Bose–Hubbard model on the four-dimensional hypercubic lattice at filling 3/2

Each site of the infinite four-dimensional hypercubic lattice holds any number of bosons, n = b†b. A site has 8 neighbours.
H = −Σ_⟨ij⟩ K_ij + Σ u_i, with K_ij = b_i†b_j + h.c. and u = 30n(n − 1).
Bound e, the lowest energy per site at mean density ⟨n⟩ = 3/2.

Bounds and percentage ranges are rounded outwards (lower ends down, upper ends up). Gaps and other percentages come from the printed numbers.

Anderson's bound writes H as a sum of overlapping cluster Hamiltonians h, each at least its lowest level. A chemical potential handles the density: replacing u by v = u − 50n shifts e by −75. Each h conserves N = Σ n, so small N can be diagonalized (levels at or near the minimum are rounded down, to certified floors). For the tail of large N, h is bounded by a sum of one-site floors, since ±K_ij ≤ n_i + n_j.
A bond has h = −K₁₂ + (1/8)(v₁ + v₂). On |2, 1⟩, |3, 0⟩ (symmetrized) it is [−53/4, −√3; −√3, 15/4]. For N = 0…4 the lowest levels are 0, −7.25, −13, −13.4247, −11.372. For whole n the floor is 3.75n² − 11n ≥ 8n − 23.25 on each end, so h ≥ 8N − 46.5, which is at least −6.5 from N = 5 on. So e ≥ 75 + 4 × (−13.4247) ≥ 21.301.

For the star of bonds around a site, let h be 0.54u − 31.4n at the centre, plus the mean of 0.46u − 26.3n − 4K over its 8 neighbours. For N = 0…16 the lowest levels are 0, −31.471, −35.594, −39.457, −43.136, −46.659, −50.034, −53.254, −56.293, −59.072, −60.738, −61.61, −62.107, −62.3299, −62.312, −62.056, −61.534, and none is below −60.664 from there to N = 20. For whole n the floor is 16.2n² − 51.6n ≥ 3.1n − 44.6 on the centre and 1.725n² − 5.5125n ≥ 3.1n − 10.325 on each of 8 tips, so h ≥ 3.1N − 127.2, which is at least −62.1 from N = 21 on. The stars add up to H with u replaced by u − 57.7n, so e ≥ 86.55 − 62.3299 ≥ 24.220.

Trial states bound e from above. The best Gutzwiller product of one-site states that was found has probabilities P(0), P(1), … ≈ 0.005, 0.503, 0.478, 0.014, <0.001, … with |⟨b⟩| = 0.89. From its unrounded amplitudes, on-site energy 31.144 and hopping −6.287 give e ≤ 24.857. Products of clusters of 2 sites, holding 1/8 of the bonds, give 24.834. Those of 4 sites, holding 1/4 of the bonds, give 24.811.

In the table, a cluster's bonds first have equal weights within a class, each with its share of its ends. Then each u, n and bond gets its own weight. The chemical potential is optimized for every entry. Sectors up to the listed N are certified one by one, on symmetric states, which hold the lowest level by Perron–Frobenius. Gaps from the reweighted bounds to 24.811 are relative to T = 6.33, the size of the hopping energy in the cluster product.
clusters | sites | N ≤ | states in the largest sector | e ≥ (equal) | e ≥ (reweighted) | gap | seconds
bonds | 2 | 24 | 13 | 21.301 | 21.301 | 55% | 0.09
4-rings | 4 | 10 | 47 | 23.174 | 23.174 | 26% | 0.07
stars | 9 | 22 | 3262 | 24.224 | 24.229 | 9.2% | 2

For the stars, leaving the weights of n or of u unoptimized gives 24.224 or 24.224. With all weights free, also making equivalent sites agree on every P(n) up to n = 5 gives 24.230. At the reweighted optimum (24.229) the 9-site cluster has N = 13 and 14 with weights 0.50 and 0.50, and P(n) ≈ 0.006, 0.501, 0.481, 0.012, <0.001, … on a site of degree 8, against 0.005, 0.503, 0.479, 0.013, <0.001, … in the cluster product. Thus 24.230 ≤ e ≤ 24.811, and the Gutzwiller bound is too high by 0.72% to 10% of T.

With the hopping scaled by s, using reweighted stars:
s | e ≥ | Gutzwiller e ≤ | its largest |⟨b⟩|
1/4 | 28.788 | 28.932 | 0.75
1/2 | 27.411 | 27.720 | 0.80
3/4 | 25.888 | 26.360 | 0.85
5/4 | 22.449 | 23.221 | 0.92
3/2 | 20.560 | 21.462 | 0.95
2 | 16.501 | 17.632 | 1.00
As e is concave in s, the true hopping energy at s = 1 is at least (16.501 − 24.811)/1 = −8.31 and at most (24.811 − 28.788)/0.75 < −5.302.